Two-electron density-matrix bounds for triplet GaAs, (8e, 8o)

The bond length is set to 2.33 Å. H is the Coulomb Hamiltonian of 8 electrons in the 8 natural orbitals of a ³B₁ CASSCF/cc-pVDZ solution, with 28 inner orbitals (14 a₁, 2 a₂, 6 b₁, 6 b₂) kept full. This finite model is defined by its integrals in double precision, and its lower bounds say nothing about the continuum.

Orbitals (C2v labels; main atomic weights):
1 (a₁): mainly s (σ); As 4s 76%, Ga 4s 12%
2 (a₁): σ; Ga 4s 58%, As 4p 28%
3 (b₂): π; As 4p 75%, Ga 4p 24%
4 (a₁): σ; As 4p 41%, Ga 4p 38%
5 (b₁): π; As 4p 84%, Ga 4p 15%
6 (b₂): π*; Ga 4p 71%, As 4p 24%
7 (b₁): π*; Ga 4p 78%, As 4p 15%
8 (a₁): σ*; Ga 4p 45%, As 4p 27%, non-valence 11%

The determinant Φ with occupations |22211000⟩ and unpaired spins up lies at −4157.3562 hartree. E is H's lowest triplet eigenvalue, in millihartree (mEh) from there, and −E will be called the correlation energy. How closely does each positivity condition bound E, and what does it forbid?

Energy bounds are rounded outwards (lower ones down, upper ones up). The gaps and percentages that follow come from the printed numbers, and are rounded down where marked ≥.

⟨H⟩ is linear in the one- and two-electron density matrices (the moments), so its minimum under conditions that every state obeys is a lower bound, here certified in interval arithmetic. The minimizing moments are called the optimum. With annihilators a, occupations n = a†a and their total N, ⟨B†B⟩ ≥ 0 for any linear combination B of monomials aa (D), a†a† (Q) or a†a (G). For aaa (T1) or a†aa (T2), the three-electron terms cancel in ⟨B†B + BB†⟩ ≥ 0. With S_z = S = 1, the sum rules are ⟨X(N↑ − 5)⟩ = ⟨X(N↓ − 3)⟩ = ⟨XS₊⟩ = 0 for X = 1 or a†a. They fix 10 ↑↑, 15 ↑↓ and 3 ↓↓ electron pairs, and 3, 15 and 10 hole pairs. The 876 distinct moments fill blocks of these sizes.
operators | A₁ | A₂ | B₁ | B₂
D, Q, ΔS_z = 0 | 24 | 8 | 16 | 16
D, Q, ΔS_z = ±1 | 8 | 4 | 8 | 8
G, ΔS_z = 0 | 48 | 16 | 32 | 32
G, ΔS_z = ±1 | 24 | 8 | 16 | 16
T1, ΔS_z = ±1/2 | 64 | 48 | 56 | 56
T1, ΔS_z = ±3/2 | 12 | 16 | 14 | 14
T2, ΔS_z = ±1/2 | 224 | 144 | 184 | 184
T2, ΔS_z = ±3/2 | 64 | 48 | 56 | 56

H couples Φ by V = 69 mEh to a function with occupations |22011200⟩ that lies Δ = 419 above it, so those two alone reach about Δ/2 − √(V² + Δ²/4) = −11. Full CI (592 ³B₁ functions) gives a state Ψ with the leading weights |22211000⟩ 0.911, |22011200⟩ 0.015, |21121100⟩ 0.011, |21211001⟩ 0.011, |22110110⟩ 0.0074, |21220010⟩ 0.0057 and occupations 1.989, 1.936, 1.933, 1.011, 0.987, 0.074, 0.037, 0.032. Another triplet lies only about 3.2 mEh higher, so an optimum may resemble a mixture of states more than Ψ. Ψ proves E ≤ −62.786 and is numerically exact, so a lower bound's gap to that is its own slack. Among cheaper upper bounds, CISD (91 functions) gives −57.9, CISDT (288 functions) gives −61.29 and CISDTQ (502 functions) gives −62.723, with excitations counted by orbital occupations.

In the ladder, Pauli caps each spin orbital at one electron. An eigenvalue is the least value of a condition's mean square over B with coefficients of norm 1, and the last column has those below −10⁻⁵ of the next two conditions, at each optimum.
conditions | E ≥ | gap | gap over −E | seconds | eigenvalues
D | −3055 | 2992.214 | 4766% | 0.4 | Q −2.9, G −12
D+Pauli | −1903 | 1840.214 | 2931% | 0.5 | Q −1.0, G −4.8
DQ | −517 | 454.214 | 723% | 0.5 | G −1.8, T1 −0.42
DG | −95.4 | 32.614 | 52% | 0.5 | Q −0.060, T1 −0.058
DQG | −81.43 | 18.644 | 30% | 0.5 | T1 −0.021, T2 −0.026
DQG+T1 | −72.71 | 9.924 | 16% | 1.1 | T2 −0.0081
DQG+T2 | −63.526 | 0.740 | 1.2% | 7.9 | T1 −0.00071
DQG+T1+T2 | −63.520 | 0.734 | 1.2% | 7.0 | –

D alone lets orbital 2 [σ] hold 3.81 electrons, and Pauli closes 38% of the D gap.

The D+Pauli optimum violates Q, for example on orbitals 1 [mainly s (σ)] and 3 [π]. For B = a†₁↓a†₃↑, B†B = (1−n₁↓)(1−n₃↑) = 1 − n₁↓ − n₃↑ + n₁↓n₃↑ has the mean 0.001 in Ψ, but −0.795 in that optimum. In all, Q closes 75% of the D+Pauli gap. Imposing this inequality alone gives E ≥ −1893, or 0.7% of the gain from Q. All of Q on these 2 orbitals gives E ≥ −1873, or 2.2% of that gain.

The DQ optimum violates G, for example on orbitals 3 [π] and 6 [π*]. Take B₁ = a†₆↑a₃↓ and B₂ = a†₃↑a₆↓.
rounded mean of | Ψ | DQ
B₁†B₁ = n₃↓(1−n₆↑) = n₃↓ − n₃↓n₆↑ | 0.947 | −0.049
B₂†B₂ = (1−n₃↑)n₆↓ = n₆↓ − n₃↑n₆↓ | 0.018 | −0.146
B₁†B₂ = a†₃↓a₆↑a†₃↑a₆↓ = −a†₃↑a†₃↓a₆↓a₆↑ | 0.123 | 0.402
The last column's −0.146 for B₂ is already impossible, and the cross term makes it worse. For B = B₁ − B₂, ⟨B†B⟩ = −0.049 − 0.146 − 2×0.402 = −0.999, against 0.719 in Ψ. In all, G closes 96% of the DQ gap. Imposing this 2×2 block alone gives E ≥ −512, or 1.1% of the gain from G. All of G on these 2 orbitals gives E ≥ −504, or 3.0% of that gain.

The DG optimum violates Q, for example on orbitals 1 [mainly s (σ)], 5 [π], 7 [π*] and 8 [σ*]. Take B₁ = a†₁↑a†₈↑ and B₂ = a†₅↑a†₇↑.
rounded mean of | Ψ | DG
B₁†B₁ = (1−n₁↑)(1−n₈↑) = 1 − n₁↑ − n₈↑ + n₁↑n₈↑ | 0.002 | 0.000
B₂†B₂ = (1−n₅↑)(1−n₇↑) = 1 − n₅↑ − n₇↑ + n₅↑n₇↑ | 0.004 | 0.000
B₁†B₂ = a₈↑a₁↑a†₅↑a†₇↑ = a†₅↑a†₇↑a₈↑a₁↑ | −0.001 | −0.005
In the last column B₁ has a mean square of about zero, which by Cauchy–Schwarz leaves no room for such a cross term. For B = B₁ + B₂, ⟨B†B⟩ = 0.000 + 0.000 − 2×0.005 = −0.010, against 0.004 in Ψ. In all, Q closes 43% of the DG gap. Imposing this 2×2 block alone gains next to nothing. All of Q on these 4 orbitals gives E ≥ −95.0, or 2.9% of the gain from Q.

The DQG optimum violates T1, for example on orbitals 5 [π] and 7 [π*]. For B = a₇↑a₅↓a₅↑ (braces are anticommutators), {B†, B} = n₅↑n₅↓n₇↑ + (1−n₅↑)(1−n₅↓)(1−n₇↑) = 1 − n₅↑ − n₅↓ − n₇↑ + n₅↑n₅↓ + n₅↑n₇↑ + n₅↓n₇↑ has the mean 0.005 in Ψ, but −0.010 in that optimum. In all, T1 closes 47% of the DQG gap. Imposing this inequality alone gives E ≥ −81.36, or 0.8% of the gain from T1. All of T1 on these 2 orbitals gives E ≥ −81.33, or 1.1% of that gain.

The DQG optimum violates T2, for example on orbitals 3, 5 [π] and 6, 7 [π*]. Take B₁ = a†₅↑a₃↓a₃↑ and B₂ = a†₇↑a₆↑a₃↓.
rounded mean of | Ψ | DQG
{B₁†, B₁} = n₃↑n₃↓(1−n₅↑) + (1−n₃↑)(1−n₃↓)n₅↑ = n₅↑ + n₃↑n₃↓ − n₃↑n₅↑ − n₃↓n₅↑ | 0.026 | 0.034
{B₂†, B₂} = n₃↓n₆↑(1−n₇↑) + (1−n₃↓)(1−n₆↑)n₇↑ | 0.020 | 0.007
{B₁†, B₂} = −[n₃↓ + (1−n₃↓)]a†₃↑a†₇↑a₆↑a₅↑ = −a†₃↑a†₇↑a₆↑a₅↑ | 0.018 | 0.022
In the last column the cross term's size exceeds the Cauchy–Schwarz limit √(0.034×0.007) = 0.015. For B = B₁ − 2B₂, ⟨B†B + BB†⟩ = 0.034 + 4×0.007 − 4×0.022 = −0.026, against 0.034 in Ψ. In all, T2 closes 96% of the DQG gap. Imposing this 2×2 block alone gives E ≥ −81.41, or 0.1% of the gain from T2. All of T2 on these 4 orbitals gives E ≥ −79.67, or 9.8% of that gain.

The DQG+T1 optimum violates T2, for example on orbitals 1 [mainly s (σ)], 2, 4 [σ] and 8 [σ*]. Take B₁ = a†₄↓a₈↑a₁↑, B₂ = a†₁↓a₄↑a₁↑ and B₃ = a†₁↓a₂↑a₁↑.
rounded mean of | Ψ | DQG+T1
{B₁†, B₁} = n₁↑(1−n₄↓)n₈↑ + (1−n₁↑)n₄↓(1−n₈↑) = n₄↓ − n₁↑n₄↓ + n₁↑n₈↑ − n₄↓n₈↑ | 0.01264 | 0.01373
{B₂†, B₂} = n₁↑(1−n₁↓)n₄↑ + (1−n₁↑)n₁↓(1−n₄↑) | 0.00575 | 0.00542
{B₃†, B₃} = n₁↑(1−n₁↓)n₂↑ + (1−n₁↑)n₁↓(1−n₂↑) | 0.00386 | 0.00054
{B₁†, B₂} = [n₁↑ + (1−n₁↑)]a†₁↓a†₈↑a₄↓a₄↑ = a†₁↓a†₈↑a₄↓a₄↑ | −0.00174 | −0.00152
{B₁†, B₃} = [n₁↑ + (1−n₁↑)]a†₁↓a†₈↑a₄↓a₂↑ = a†₁↓a†₈↑a₄↓a₂↑ | 0.00190 | 0.00165
{B₂†, B₃} = [n₁↑(1−n₁↓) − (1−n₁↑)n₁↓]a†₄↑a₂↑ = (n₁↑ − n₁↓)a†₄↑a₂↑ | 0.00072 | 0.00185
For B = B₁ + 2B₂ − 5B₃, the last column gives ⟨B†B + BB†⟩ = 0.01373 + 4×0.00542 + 25×0.00054 − 4×0.00152 − 10×0.00165 − 20×0.00185 = −0.01067, against 0.09178 in Ψ. In all, T2 closes 93% of the DQG+T1 gap. Imposing this 3×3 block alone gains next to nothing. All of T2 on these 4 orbitals gives E ≥ −72.10, or 6.6% of the gain from T2.

The optima's moments, here and above, are uncertified. In this selection, n with no arrow counts both spins, and S is an orbital's spin.
rounded mean of | Ψ | DQG+T1+T2 | DQG+T1 | DQG | DQ
n₁ | 1.989 | 1.988 | 1.983 | 1.976 | 1.418
n₂ | 1.936 | 1.934 | 1.922 | 1.916 | 1.191
n₃ | 1.933 | 1.884 | 1.605 | 1.566 | 1.102
n₄ | 1.011 | 1.016 | 1.060 | 1.065 | 1.002
n₅ | 0.987 | 1.028 | 1.239 | 1.261 | 1.081
n₆ | 0.074 | 0.077 | 0.085 | 0.094 | 0.829
n₇ | 0.037 | 0.042 | 0.066 | 0.076 | 0.839
n₈ | 0.032 | 0.033 | 0.039 | 0.045 | 0.537
a†₆↑a†₆↓a₃↓a₃↑ | −0.123 | −0.118 | −0.095 | −0.105 | −0.402
a†₇↑a†₇↓a₂↓a₂↑ | −0.073 | −0.074 | −0.086 | −0.100 | −0.191
a†₆↑a†₆↓a₂↓a₂↑ | −0.060 | −0.061 | −0.078 | −0.091 | −0.219
S₄·S₅ | 0.232 | 0.220 | 0.149 | 0.131 | 0.100
S₃·S₆ | −0.016 | −0.014 | −0.009 | −0.002 | 0.379

So −63.520 ≤ E ≤ −62.786. CISD provably holds at least 57.9/81.43 ≥ 71.1% of the correlation energy by DQG, and 57.9/63.520 ≥ 91.1% by DQG+T1+T2.